Closing an energy window from both sides: one B=C bond and one B–C σ bond of the molecule NN1C=BC1

The molecule C₂H₅BN₂ (SMILES NN1C=BC1, with its heavy atoms numbered from the left). Bond lengths in Å: C3–B 1.40; B–C5 1.56. We keep 6 electrons in 6 localized RHF/6-31G* orbitals, and freeze the other 30. Filled in the mean field: 1 = σ(C3–B), 2 = σ(B–C5), 3 = π(C3–B). Empty: 4 = π*(C3–B), 5 = σ*(B–C5), 6 = σ*(C3–B).

H = Σ h_pq E_pq + ½ Σ (pq|rs)(E_pq E_rs − δ_qr E_ps), where E_pq = a_p†a_q + b_p†b_q, and a and b annihilate up and down electrons. Our bounds are for this finite model, defined by these rounded integrals, with h_pq = h_qp, (pq|rs) = (qp|rs) = (rs|pq) and all others zero. Repulsion integrals under 15 were replaced by their mean field. All energies are in millihartree.
h11 = −2920, h22 = −2548, h33 = −2262, h44 = −2012, h55 = −1745, h66 = −1835, h12 = −67, h13 = 15, h14 = −49, h15 = −19, h16 = −33, h23 = 10, h24 = −30, h25 = −147, h26 = 78, h34 = 29, h35 = 9, h36 = 14, h45 = 53, h46 = 13, h56 = 4
(11|11) = 670, (11|22) = 331, (11|33) = 471, (11|44) = 453, (11|55) = 341, (11|66) = 598, (22|22) = 629, (22|33) = 312, (22|44) = 352, (22|55) = 565, (22|66) = 353, (33|33) = 428, (33|44) = 416, (33|55) = 311, (33|66) = 449, (44|44) = 434, (44|55) = 351, (44|66) = 453, (55|55) = 551, (55|66) = 358, (66|66) = 579
(13|13) = 65, (14|14) = 26, (16|16) = 123, (24|24) = 22, (25|25) = 132, (26|26) = 15, (34|34) = 113, (36|36) = 26, (45|45) = 20, (46|46) = 39, (56|56) = 16
(11|12) = −18, (11|13) = −15, (11|14) = 25, (11|15) = −30, (11|16) = 47, (11|25) = 52, (11|26) = −37, (11|34) = 34, (11|35) = −24, (11|36) = −15, (11|45) = 19, (22|15) = 24, (22|16) = −43, (22|24) = 30, (22|25) = −31, (22|26) = 26, (22|34) = −68, (22|35) = 20, (22|46) = −29, (33|16) = 36, (33|25) = 37, (33|26) = −23, (33|34) = 40, (44|16) = 15, (44|25) = 51, (44|26) = −18, (55|15) = 19, (55|16) = −47, (55|24) = 23, (55|25) = −33, (55|26) = 22, (55|34) = −65, (55|35) = 16, (55|46) = −26, (66|14) = 23, (66|15) = −19, (66|16) = 44, (66|25) = 55, (66|26) = −32, (66|34) = 30, (66|35) = −18, (66|45) = 19
(12|16) = −15, (13|16) = −16, (13|24) = −17, (13|34) = −24, (13|46) = 39, (14|36) = 22, (16|25) = −18, (16|34) = 85, (16|46) = 18, (24|45) = 18, (24|46) = −15, (25|34) = −26, (25|56) = 23

We want a narrow window on the energy E of the lowest singlet. Is the lower bound or the trial state more at fault? The variational 2-RDM (two-electron reduced density matrix) lower bound, or bootstrap, is a semidefinite program. Its unknowns are the one- and two-body moments (expectation values), and it minimizes ⟨H⟩ under conditions that the true state meets. The moments that it finds, the minimizer, need not be those of any state. They can be taken real, and averaged over spin rotations. We start with the sum rules ⟨N⟩ = 6, ⟨E_pq N⟩ = 6⟨E_pq⟩ and ⟨S²⟩ = 0, and with ⟨O†O⟩ ≥ 0 for every O that removes two electrons (the P condition), adds two (Q) or moves one (G). At each step we try further conditions, going on to larger ones, up to a limit, if none gains much. We shortlist them by their results, and from that list keep the cheapest that gains at least nine tenths as much as the best. We then try some larger trial states, and take the smallest that would gain more than that condition did. As if full CI were out of reach, we allow at most 148 coefficients.

For orbital 1, say, α1 = a1†a1, β1 = b1†b1, α1′ = 1 − α1, n1 = E11, m1 = 2 − n1, S1 is its spin, and z1, s1 and d1 project on zero, single and double occupation. A configuration lists the number of electrons in each orbital. The upper bound comes from a cheap configuration-interaction (CI) trial state, here CI in the configurations 222000, 220200, 121101, 202020 and 022002, at −9454.409. Its main configurations, with their weights rounded down, are 222000 96.0%, 220200 2.3%, 121101 0.65%, 202020 0.64%, 022002 0.27%. We start from the minimizer's likeliest configuration, and add others, now and later, in order of their gains in perturbation theory. Numbers are computed in floating point unless they are called proved. Proved bounds are rounded outwards. Unproved energies and gains can be off by 1 in their last digit, as we round them so that they add up. Working uses the printed numbers, an expectation value given without working uses the unrounded moments, and a 0 may be a small number rounded.

Step 1. P, Q and G give −9462.015, which leaves a gap of 7.606. We show a few of the moments, rounded, in units of 10⁻⁴. We mostly pick ones that differ a lot from the trial state's, or that a test below depends on.
moment | meaning | trial state | minimizer
d6 | σ*(C3–B) doubly occupied | 27 | 44
n4 | electrons in π*(C3–B) | 538 | 706
m2n4 | holes in σ(B–C5) times electrons in π*(C3–B) | 0 | 182
S3·S6 | spin correlation of π(C3–B) and σ*(C3–B) | 16 | 25
S4·S6 | spin correlation of π*(C3–B) and σ*(C3–B) | −30 | −43
E43² | a pair from π(C3–B) to π*(C3–B) | −3013 | −3308
E52E43 | electrons from σ(B–C5) to σ*(B–C5) and from π(C3–B) to π*(C3–B) | 0 | 654
Against the trial state, the minimizer changes the terms of H that move no electrons by +12.85. Among the others, it saves most on moving two electrons from σ(B–C5) and π(C3–B) to π*(C3–B) and σ*(B–C5) (−3.40), then a pair from π(C3–B) to π*(C3–B) (−3.33), then two electrons from σ(C3–B) and π(C3–B) to π*(C3–B) and σ*(C3–B) (−2.64).
With K = n4 + n5 + n6 electrons excited, ⟨K(K − 1)⟩/⟨K⟩ would be 1 for double excitations alone. It is 1.00 in the trial state and 1.65 in the minimizer, whose excitations come in larger bunches.

Erdahl's T1 condition is ⟨O†O + OO†⟩ ≥ 0 for any sum O of products of three annihilators. The three-body terms cancel. T2 is like T1, but for products of a creator followed by two annihilators. The negative eigenvalues of the whole T1 matrix, over spin orbitals, add up to −1080 in those units, with most weight on products of the orbitals 136 (7%), 235 (6%), 245 (6%) and 346 (6%). Those of T2 add up to −5213, led by 3†25 (3%), 4†25 (3%), 4†34 (2%) and 1†34 (2%).

To find the numbered tests, we scan thousands of simple inequalities at the minimizer, and pick a few that it breaks, favouring short ones with a large estimated gain.

(1) The spin of π(C3–B) can couple to σ*(C3–B) only while that holds one electron, and S3·S6 is −¾ in a singlet and ¼ in a triplet. So S3·S6 ≤ ¼ s6.
⟨¼ s6 − S3·S6⟩ = ¼(66) − 25 = −8.5, which is impossible. The trial state gives 0.2.

(2) The spin of σ*(C3–B) can't pair fully with σ(C3–B) and π*(C3–B) at once. They have spin j ≤ 1, and its product with a spin ½ is at least −(j + 1)/2. So S6·(S1 + S4) ≥ −s6.
⟨s6 + S1·S6 + S4·S6⟩ = 66 + (−40) + (−43) = −17, which is impossible. The trial state gives 0.2.

T2′ extends T2 by letting each of its two squares add its own single annihilators, on any of the same orbitals, to O. Three sets in braces give the orbitals for each of O's three factors. We can ask that a few orbitals have a positive reduced density matrix, with only the electron numbers and spins that the other orbitals can complete. Its higher moments are new unknowns, shared with any other condition on those orbitals.
A condition's cost is its number of Lagrange multipliers: one for an equation or inequality, and r(r + 1)/2 for each spin block with r rows, which makes 2034 for P, Q and G. Its least eigenvalue is that of its matrix at the current minimizer, in the moments' units, with a row for each distinct product of operators. Its gain is the rise in the bound when we add it and solve again. A density matrix has a row for each allowed state. Higher moments are chosen to make the least eigenvalue as large as possible, even where kept conditions share them.
To search for good orbitals for a type of condition, we estimate the gains of many choices, solve with up to three of the most promising, and list the best. Other candidates may just take the orbitals of a numbered test. In all we solve with 12 conditions, and list 6.
condition | cost | least eigenvalue | gain
(1) alone | 1 | – | 0.061
(2) alone | 1 | – | 0.151
density matrix of {3,6} | 15 | −5.4 | 0.076
T2 on {2,3,6}†{2}{5} | 27 | −4.8 | 0.069
density matrix of {1,4,6} | 105 | −1.3 | 0.425
T2′ on {2,3,6}†{2}{5} | 111 | −4.9 | 0.070
We keep the density matrix of {1,4,6}, and the gap falls to 7.181.

We can also lower the upper bound. The trial state has 6 coefficients, one for each spin-adapted configuration, and we try some with more.
trial state | coefficients | fall in energy
CISD (up to two electrons moved from 222000) | 55 | 3.413
multireference CISD (up to two electrons moved from 222000 or 220200) | 85 | 4.574
CI with at most two singly occupied orbitals | 110 | −7.600
CISDT (up to three electrons moved from 222000) | 120 | 3.562
We move to CISD (up to two electrons moved from 222000), at −9457.822, and the gap falls to 3.768.

Step 2.
moment | meaning | trial state | minimizer
z2 | σ(B–C5) empty | 67 | 84
m1n5 | holes in σ(C3–B) times electrons in σ*(B–C5) | 2 | 155
n4n5 | electrons in π*(C3–B) times electrons in σ*(B–C5) | 12 | 171
S2·S3 | spin correlation of σ(B–C5) and π(C3–B) | −1 | 5
E43² | a pair from π(C3–B) to π*(C3–B) | −3058 | −3318
⟨K(K − 1)⟩/⟨K⟩ is 1.64, against 0.99 in the trial state.

The negative eigenvalues of T1 add up to −910, led by 125 (7%), 245 (7%), 234 (6%) and 235 (6%). Those of T2 add up to −4429, led by 3†25 (3%), 4†25 (3%), 4†34 (3%) and 5†34 (3%).

(3) The spin of π(C3–B) can couple to σ(B–C5) only while that holds one electron. So S2·S3 ≤ ¼ s2.
⟨¼ s2 − S2·S3⟩ = ¼(6) − 5 = −3.5, which is impossible. The trial state gives 2.9. Mixing in 3.5/6.4 ≈ 55% of the trial state would repair it, so alone it can close at most that much of the gap.

(4) This tests the amplitude for moving two electrons from σ(B–C5) and π*(C3–B) to π(C3–B) and σ*(B–C5) with the T2 operators u = b2†a2b5, v = a3†a2a4 and w = b3†a2b4, writing (u,v) for ⟨u†v + vu†⟩.
(u,u) = ⟨α2β2′β5 + α2′β2β5′⟩ = ⟨α2′ − α2′β2′ − α2′β5 + β2′β5⟩ = 86 − 84 − 80 + 83 = 5
(v,v) = ⟨α2α3′α4 + α2′α3α4′⟩ = ⟨α2′ − α2′α3′ − α2′α4 + α3′α4⟩ = 86 − 40 − 44 + 335 = 337
(w,w) = ⟨α2β3′β4 + α2′β3β4′⟩ = ⟨α2′ − α2′β3′ − α2′β4 + β3′β4⟩ = 86 − 37 − 43 + 335 = 341
(u,v) = ⟨a3†b5†b2a4⟩ = −41
(u,w) = ⟨−b3†b5†b4b2⟩ = −50
(v,w) = ⟨a3†b4†b3a4⟩ = 29
For O = 9u + v + w, (O,O) = 81(5) + 337 + 341 + 18(−41) + 18(−50) + 2(29) = −497, which is impossible. The trial state gives 202. So alone it can close at most 497/699 ≈ 71% of the gap.

We solve with 14 conditions, and list 9.
condition | cost | least eigenvalue | gain
(4) alone | 1 | – | 0.123
(2) alone | 1 | – | 0.000
(3) alone | 1 | – | 0.004
(3) for every choice of orbitals | 30 | – | 0.004
T2 on {2,3}†{2}{4,5} | 46 | −9.2 | 0.152
T1 on {2,3}{2,3}{2,4,5} | 58 | −19 | 0.193
density matrix of {2,4,5} | 105 | −1.5 | 0.425
density matrices of {2,3,5} and {2,4,5} | 210 | −1.8 | 0.464
T2′ on {2,3,4}†{2}{4,5} | 231 | −12 | 0.237
We keep the density matrix of {2,4,5}, and the gap falls to 3.343.

trial state | coefficients | fall in energy
the same CI with 020202, 200220, 101121, 110211, 002022, 120201, 011112 and 120102 added | 66 | 1.369
multireference CISD (up to two electrons moved from 222000 or 220200) | 85 | 1.161
CISDT (up to three electrons moved from 222000) | 120 | 0.149
multireference CISD (up to two electrons moved from 222000, 220200 or 121101) | 137 | 1.375
We move to the same CI with 020202, 200220, 101121, 110211, 002022, 120201, 011112 and 120102 added, at −9459.191, and the gap falls to 1.974.

Step 3.
moment | meaning | trial state | minimizer
m1n6 | holes in σ(C3–B) times electrons in σ*(C3–B) | 193 | 224
m2n6 | holes in σ(B–C5) times electrons in σ*(C3–B) | 5 | 139
n4n6 | electrons in π*(C3–B) times electrons in σ*(C3–B) | 81 | 100
n5n6 | electrons in σ*(B–C5) times electrons in σ*(C3–B) | 4 | 139
E43² | a pair from π(C3–B) to π*(C3–B) | −3195 | −3319
Against the trial state, the minimizer changes the terms of H that move no electrons by +4.47. Among the others, it saves most on moving a pair from π(C3–B) to π*(C3–B) (−1.41), then a pair from σ(C3–B) to σ*(C3–B) (−1.29), then a pair from σ(B–C5) to σ*(B–C5) (−0.54).
⟨K(K − 1)⟩/⟨K⟩ is 1.42, against 1.03 in the trial state.

The negative eigenvalues of T1 add up to −771, led by 145 (7%), 236 (7%), 125 (7%) and 146 (6%). Those of T2 add up to −3370, led by 1†34 (3%), 5†36 (2%), 4†26 (2%) and 5†25 (2%).

(5) This tests the amplitude for moving two electrons from π(C3–B) and π*(C3–B) to σ(C3–B) and σ*(C3–B) with the T2 operators u = b4†a1a6 and v = b6†a3a6.
(u,u) = ⟨α1β4′α6 + α1′β4α6′⟩ = ⟨α6 + α1′β4 − α1′α6 − β4α6⟩ = 77 + 33 − 69 − 35 = 6
(v,v) = ⟨α3α6β6′ + α3′α6′β6⟩ = ⟨α6 − α3′α6 + α3′β6 − α6β6⟩ = 77 − 22 + 34 − 41 = 48
(u,v) = ⟨−a1†b6†b4a3⟩ = 21
For O = 3u − v, (O,O) = 9(6) + 48 − 6(21) = −24, which is impossible. The trial state gives 7.2. So alone it can close at most 24/31.2 ≈ 77% of the gap.

We solve with 12 conditions, and list 6.
condition | cost | least eigenvalue | gain
(5) alone | 1 | – | 0.064
density matrices of {2,3,5} and {2,4,5} | 210 | −0.31 | 0.039
density matrices of {1,2,5}, {1,5,6} and {2,5,6} | 315 | −3.0 | 0.320
T2 on {2,5,6}†{2,5}{2,5,6} | 345 | −22 | 0.117
T2′ on {2,3,4,6}†{2}{4,5} | 387 | −7.6 | 0.099
T1 on {4,6}{1,2,3,4}{1,2,3,4} | 451 | −22 | 0.483
The last addition has cut the gain of the density matrices of {2,3,5} and {2,4,5} from 0.464 to 0.039. We keep T1 on {4,6}{1,2,3,4}{1,2,3,4}, and the gap falls to 1.491.

trial state | coefficients | fall in energy
the same CI with 021201, 201120 and 020112 added | 69 | 0.045
the same CI with 021201, 201120, 020112, 120111, 000222, 012021, 210201 and 111120 added | 76 | 0.075
multireference CISD (up to two electrons moved from 222000, 220200 or 121101) | 137 | 0.006
The condition gained more, so the trial state stays.

Step 4.
moment | meaning | trial state | minimizer
m1m2 | holes in σ(C3–B) times holes in σ(B–C5) | 4 | 94
m2n6 | holes in σ(B–C5) times electrons in σ*(C3–B) | 5 | 99
n5n6 | electrons in σ*(B–C5) times electrons in σ*(C3–B) | 4 | 90
E43² | a pair from π(C3–B) to π*(C3–B) | −3195 | −3288
E62n5 | an electron from σ(B–C5) to σ*(C3–B), times electrons in σ*(B–C5) | 0 | −22
⟨K(K − 1)⟩/⟨K⟩ is 1.29, against 1.03 in the trial state.

The negative eigenvalues of T1 add up to −382, led by 245 (10%), 256 (9%), 125 (8%) and 136 (7%). Those of T2 add up to −1640, led by 1†25 (3%), 3†25 (3%), 5†25 (3%) and 6†25 (3%).

(6) This tests the amplitude for moving an electron from σ(B–C5) to σ*(C3–B) with the T2 operators u = b2†a2a5, v = b6†a2a5 and w = b5†a2a6.
(u,u) = ⟨α2β2′α5 + α2′β2α5′⟩ = ⟨α2′ − α2′β2′ − α2′α5 + β2′α5⟩ = 84 − 78 − 79 + 75 = 2
(v,v) = ⟨α2α5β6′ + α2′α5′β6⟩ = ⟨α5 − α2′α5 + α2′β6 − α5β6⟩ = 85 − 79 + 23 − 21 = 8
(w,w) = ⟨α2β5′α6 + α2′β5α6′⟩ = ⟨α6 + α2′β5 − α2′α6 − β5α6⟩ = 75 + 75 − 26 − 21 = 103
(u,v) = ⟨b6†b2α2′ − b6†b2α5⟩ = −1 − (−8) = 7
(u,w) = ⟨−a5†b5†b2a6⟩ = 6
(v,w) = ⟨−a6†b6†b5a5⟩ = −6
For O = 10u − 6v − w, (O,O) = 100(2) + 36(8) + 103 − 120(7) − 20(6) + 12(−6) = −441, which is impossible. The trial state gives 241.

We solve with 14 conditions, and list 7.
condition | cost | least eigenvalue | gain
(6) with any coefficients | 6 | −3.3 | 0.043
density matrix of {2,5,6} | 105 | −1.4 | 0.130
density matrices of {1,2,5}, {1,5,6} and {2,5,6} | 315 | −1.8 | 0.209
T1 on {1,2,5}{2,4,6}{1,4,5,6} | 721 | −11 | 0.310
T2 on {1,2,3,4,5,6}†{2}{3,4,5} | 837 | −9.4 | 0.181
density matrix of {1,2,5,6} | 860 | −0.96 | 0.424
T2′ on {1,2,3,5,6}†{2}{1,5,6} | 940 | −5.2 | 0.087
We keep the density matrix of {1,2,5,6}, and the gap falls to 1.067.

trial state | coefficients | fall in energy
the same CI with 021201, 201120 and 020112 added | 69 | 0.045
the same CI with 021201, 201120, 020112, 120111, 000222, 012021, 210201 and 111120 added | 76 | 0.075
multireference CISD (up to two electrons moved from 222000, 220200 or 121101) | 137 | 0.006
The condition gained more, so the trial state stays.

Step 5.
moment | meaning | trial state | minimizer
m3 | holes in π(C3–B) | 635 | 670
n4 | electrons in π*(C3–B) | 635 | 671
m3n4 | holes in π(C3–B) times electrons in π*(C3–B) | 1161 | 1232
E43² | a pair from π(C3–B) to π*(C3–B) | −3195 | −3287
E61² | a pair from σ(C3–B) to σ*(C3–B) | −1079 | −1121
Against the trial state, the minimizer changes the terms of H that move no electrons by +2.81. Among the others, it saves most on moving a pair from π(C3–B) to π*(C3–B) (−1.04), then a pair from σ(C3–B) to σ*(C3–B) (−0.52), then an electron from π*(C3–B) to σ*(B–C5) (−0.41).

The negative eigenvalues of T1 add up to −142, led by 245 (15%), 136 (10%), 235 (8%) and 346 (8%). Those of T2 add up to −606, led by 4†34 (6%), 3†25 (6%), 3†34 (5%) and 4†36 (4%).

Braces limit O to some orbitals. Doublet or quartet limits O to that spin.
We solve with 17 conditions, and list 8.
condition | cost | least eigenvalue | gain
T1 on {1,5}{2,6}{1,3,4,5} | 355 | −3.3 | 0.064
T1 on {1,2,5}{2,4,6}{1,4,5,6} | 721 | −1.8 | 0.034
density matrix of {2,3,4,5} | 860 | −0.23 | 0.182
T1 on {1,2,3,4,6} | 875 | −4.6 | 0.153
T2 on {1,2,3,5}†{2,5}{2,3,4} | 1200 | −5.9 | 0.039
all of T1 | 2695 | −8.7 | 0.420
quartet T2 on {1,2,3,4,5}†{1,3,4,5,6}{2,3,4,5,6} | 2850 | −7.2 | 0.336
T2′ on {2,3,4,5} | 2928 | −9.4 | 0.108
We keep all of T1, and the gap falls to 0.647.

trial state | coefficients | fall in energy
the same CI with 021201, 201120 and 020112 added | 69 | 0.045
the same CI with 021201, 201120, 020112, 120111, 000222, 012021, 210201 and 111120 added | 76 | 0.075
multireference CISD (up to two electrons moved from 222000, 220200 or 121101) | 137 | 0.006
The condition gained more, so the trial state stays.

We stop here, at our limit of five steps.

These five additions cost 4216. Leaving out each addition in turn would lose 0.003, 0.003, 0.000, 0.027 and 0.420. So T1 on {4,6}{1,2,3,4}{1,2,3,4} could now be dropped. For comparison, with the last trial state, P, Q and G would leave 0.675 with all of T1 at a cost of 2695, or 0.178 with all of T2′ at a cost of 30201.

For the conditions that we kept, the Lagrange multipliers write H as a constant plus terms with nonnegative expectation values (a sum-of-squares certificate, too long to print). Rounding them and the trial state, checking in exact arithmetic and rounding the result outwards proves −9459.839 ≤ E ≤ −9459.190.
Evaluating the certificate in the trial state shows where the remaining gap is, rounded so as to add up: 0.032 in P, 0.026 in Q, 0.362 in G, 0.004 in the density matrix of {1,4,6}, 0.005 in the density matrix of {2,4,5}, 0.026 in the density matrix of {1,2,5,6} and 0.192 in all of T1. The other condition has under 0.001. Full CI, which is affordable here, gives −9459.319, so 0.128 of the gap is the trial state's own error.